The lowest P° level of four bosons on a centre of charge 18, by projecting the repulsion

Four identical spinless bosons of unit mass and charge −1 move around a fixed charge Z = 18. In the continuum and in atomic units, H = Σᵢ(pᵢ²/2 − 18/rᵢ) + Σᵢ<ⱼ 1/rᵢⱼ. The sector P° has L = 1 and odd parity, with multiplets at E₁ ≤ E₂ ≤ …. Enclose E₁.

Bounds and ranges are rounded outwards (lower ends down, upper ends up), with the blocks' levels rounded down. The shares kept and each step's gap come from the printed numbers.

Without repulsion the orbitals lie at −162/n², and P° begins with 1s³2p at −526.5; 1s³3p at −504. So E₁ ≥ −526.5. As Z → ∞ the lowest level becomes 1s³2p. The hydrogenic Slater integrals of 1s³2p, in units of Z, are F⁰ = 5/8 for 1s²; F⁰ = 59/243, G¹ = 112/2187 for 1s2p.

For a projector P on pair functions, Cauchy–Schwarz gives 1/r₁₂ ≥ P(P r₁₂ P)⁻¹P (Bazley). With a single function this replaces ⟨1/r₁₂⟩ by 1/⟨r₁₂⟩. At Z = 18 the six pairs of 1s³2p P° are:
pair | number | ⟨1/r₁₂⟩ | ⟨r₁₂⟩ | share kept
1s² S | 3 | F⁰ = 11.25 | 0.1215 | 73%
1s2p P° | 3 | F⁰ + G¹/3 = 4.678 | 0.2838 | 75%
Summed over pairs, that keeps 35.3 of a repulsion of 47.8.

Let P cover all pairs from 1s, 2p, so that a boson outside this set feels no repulsion. Lower all omitted orbitals of each l to the first of them, written for instance ≥3p (Fox). This comparison Hamiltonian splits into blocks. The inner block, with all four in the set, has two states, starting at −491.153. The others have infinitely degenerate levels. Here are the lowest few, one for each symmetry of the core, which is named by its largest component:
1s³ S + ≥3p: −461.223 − 162/9 ≥ −479.223
1s²2p P° + ≥2s: −349.194 − 162/4 ≥ −389.694
No such block undercuts −491.153, so E₁ ≥ −491.153.

Next we add hydrogenic shells or compact orbitals r^(l+j) exp(−36r), j = 0, 1, …, whose one-boson levels are also replaced by lower bounds. Compact (1,1) means one s and one p in all. At each step E₁ lies above the lesser of the two block columns, and below full CI in the same orbitals, all verified in interval arithmetic. Gaps are relative to 45.701, the best CI energy's rise above −526.5, and times leave out the integrals and the other moves.
step | added | states | inner block's lowest level | lowest other block | CI | gap | seconds | other moves tried, and their gaps
1 | 1s, 2p | 2 | −491.153 | S + ≥3p at −479.223 | −478.723 | 27% | 0.1 | –
2 | compact (1,1) | 20 | −485.173 | S + ≥3p at −473.600 | −479.140 | 13% | 0.04 | 3p: 24%
3 | compact (2,2,1) | 162 | −483.232 | S + ≥3p at −472.234 | −479.724 | 7.7% | 0.1 | 3p: 11%
4 | compact (3,3,2,1) | 942 | −482.369 | S + ≥3p at −471.835 | −480.087 | 5.0% | 0.4 | 3p: 5.4%; 3d: 7.6%
5 | 3p | 1398 | −482.093 | S + ≥4p at −463.959 | −480.605 | 3.3% | 0.4 | compact (5,4,3,2): 3.5%; 3d: 4.9%
6 | compact (5,4,3,2) | 5100 | −481.728 | S + ≥4p at −463.781 | −480.714 | 2.2% | 1 | 4p: 3.0%; 3d: 3.2%
7 | compact (7,6,5,4,3) | 42808 | −481.366 | S + ≥4p at −463.595 | −480.799 | 1.2% | 8.8 | 4p: 2.0%; 3d: 2.2%
Thus −481.366 ≤ E₁ ≤ −480.799, from step 7.

These diagnostics are uncertified, and use unrounded values. The last CI state's repulsion of 43.6 comes mainly from the pair symmetries below. The fourth column is the share that the projection misses in each step's own CI state. The last is how far the lowest inner level, whichever state that then is, falls if this symmetry's repulsion is dropped.
symmetry | pairs | repulsion | missed at steps 1–7 | fall
S | 3.00 | 32.2 | 27%, 6.6%, 3.3%, 2.4%, 2.4%, 1.9%, 1.3% | 32.5
P° | 3.00 | 11.5 | 25%, 15%, 7.1%, 3.3%, 2.2%, 1.4%, 0.65% | 12.6
In all 0.49 is missed, 85% of it in S pairs, against a last gap of 0.567. Traces aside, the CI state (in brackets, the inner block's) has 3.000 (3.000) s and 1.000 (1.000) p bosons, and in unscreened orbitals it includes 95.0% (94.8%) 1s³2p and 3.7% (3.4%) 1s³3p.

The P° continuum starts at the lowest S level of three bosons, which a separate calculation puts in [−453.06, −453.05]. So E₁ is bound by 27.73 to 28.32. With the inner block's next level in place of its lowest, the lower bound on E₂ first clears −480.799 at step 1, with −479.223, and reaches −466.151 at step 7, which proves E₂ − E₁ ≥ 14.648.

Beyond first order, Δ = E₁ + (13/8)Z² − 2.65461Z lies in [−2.649, −2.081]. Projection and CI at other charges give:
Z = 6 (1s, 2p–4p + 25 compact): E₁ in [−44.771, −44.648], Δ in [−2.199, −2.075]
Z = 10 (1s, 2p–3p + 25 compact): E₁ in [−138.318, −138.036], Δ in [−2.365, −2.082]